Boundary terms in a cluster bound for the Kondo lattice model on the face-centred cubic lattice at n = 1

Spin-½ electrons move on an infinite three-dimensional lattice. Each site i also has a localized spin ½, labelled i′. The bond vectors, in the lattice basis, are (1,0,0), (0,1,0), (0,0,1), (1,0,−1), (1,−1,0), (0,1,−1). Each site has twelve bonds.

  H = −Σ_bonds t T_ij + Σ_sites J_K S_i·S_i′,

with T_ij = Σ_σ (c†_iσ c_jσ + h.c.), n_i = n_i↑ + n_i↓ and S_i the spin at i. Here t = 1 and J_K = 3. There is n = 1 electron per site, and e is the ground-state energy per site.

Take the cluster 010 011 100, with sites numbered 1 to 3 in that order. Sites are named by position, so 100 is the site at (1,0,0). Which equalities between the means of equivalent operators raise its lower bound on e most, starting from equal weights?

Bounds are rounded outwards (lower ones down, upper ones up). Gaps and percentages come from the printed numbers.

Averaging a ground state over the lattice's symmetries keeps its energy and gives equivalent terms equal means. So if a cluster operator h has the same total coefficient, for each type of term, as one cell of H − μ Σ n_i, then e − μ = ⟨h⟩, which is at least the lowest level λ of h over all sectors of particle number and Sᶻ. Each bound has its own best μ, and a cluster's means refer to a mixture of the lowest states of h with the right density. The cluster has the bonds 12 13. Equal weights give
  h = −3(T_12 + T_13) + (S_1·S_1′ + S_2·S_2′ + S_3·S_3′) − μ[(1/3)(n_1 + n_2 + n_3)],
and e ≥ −9.0712 at μ ≈ 0.00. The largest sector has 56 states. Some of the means that should agree are (uncertified)
  S_1·S_1′ −0.052, S_2·S_2′ −0.315.

Upper bounds come from trial states. Uncorrelated sites, filled at random so as to minimize just the on-site terms, have energy −2.25. A Fermi sea among frozen local spins (hardly any net spin) gives e ≤ −2.7148. Separate rods holding 5/12 of the bonds, in matrix-product states of bond dimension 120, give e ≤ −2.7595. A gap is the distance from a lower bound to −2.7595, relative to the energy −2.25 + 2.7595 = 0.5095 gained over the uncorrelated sites.

If operators F and G are equivalent in the lattice, a multiple of F − G may be added to h, and the best one forces ⟨F⟩ = ⟨G⟩. Below, operators are averaged over the permutations generated by (2 3). We write d_i = n_i↑ n_i↓. For the five types of operator whose means disagree most, among simple ones on up to three orbitals, imposing just the most violated relation gives
  S_1·S_1′ − S_2·S_2′, with mean 0.263: e ≥ −8.6049;
  n_2 S_1·S_1′ − n_1 S_2·S_2′, with mean 0.263: e ≥ −8.6367;
  n_1 S_1′·S_2 − n_2 S_1·S_2′, with mean 0.110: e ≥ −9.0496;
  S_1′·S_2 − S_1·S_2′, with mean 0.110: e ≥ −9.0494;
  d_2 S_1·S_1′ − d_1 S_2·S_2′, with mean 0.085: e ≥ −8.8946.
Each step below makes such trials and keeps the best, reoptimizing all coefficients. An arrow is a translation, and ~ another symmetry.
step | F | G | their sites | ⟨F⟩, ⟨G⟩ before | both after | lower bound | its rise as a share of the starting gap
1 | S_1·S_1′ | S_2·S_2′ | 010 → 011 | −0.052, −0.315 | −0.087 | −8.6049 | 7.4%
2 | n_1 S_1′·S_2 | n_2 S_1·S_2′ | 010 011 ~ 011 010 | 0.039, 0.014 | 0.011 | −8.6049 | 0%
3 | n_2 d_1 | n_1 d_2 | 011 010 ~ 010 011 | 0.121, 0.116 | 0.121 | −8.6049 | 0%

Steps 2 and 3 bring in operators that h did not contain. Rounded to three decimals, which removes steps 2 and 3, the final certificate, at μ = 0, adds to h
  2(S_1·S_1′ − S_2·S_2′).
With 0, 1, 2, … electrons the lowest levels are about 0.00, −5.51, −8.605, −8.605, −8.605, −5.51, 0.00. The proved minimum gives e ≥ −8.6049.

Optimizing the weights of H's terms imposes 2 relations and gives −8.6049. Whole families (on any orbitals, primed or not), with X_ij = Σ_σ (c†_iσ c_jσ + h.c.) n_i,−σ and S_ij = ½ c†_i σ c_j + h.c. (σ being the Pauli matrices), add to that:
family | more relations | lower bound | share of that gap closed
+ the families on up to two orbitals together | 4 | −8.6049 | 0%
+ the families on up to three orbitals together | 11 | −8.6036 | 0.02%
The families d_i, S_i·S_j, X_ij, n_i d_j, S_k·S_ij, n_k S_i·S_j and d_k S_i·S_j, with eleven relations in all, gain next to nothing alone and have no row. The last row took 0.1 s from a warm start, and the three chosen relations reach 99.7% of its gain over their starting point.

The gap 5.8441 of the best bound splits among the terms of H by the difference of their uncertified means:
term | coefficient per site | mean in the bound | in the best trial state | part of the gap
S_i·S_i′ | 3 | −0.0855 | −0.6127 | −1.582
T_ij | −6 | 1.3912 | 0.1536 | 7.426

Result: −8.6036 ≤ e ≤ −2.7595, a gap of 1147%. The lower bound comes from adding the families on up to three orbitals together, by a separate certificate that is not shown. The best mean-field energy found, −2.7148, is too high by 0.0447 to 5.8888.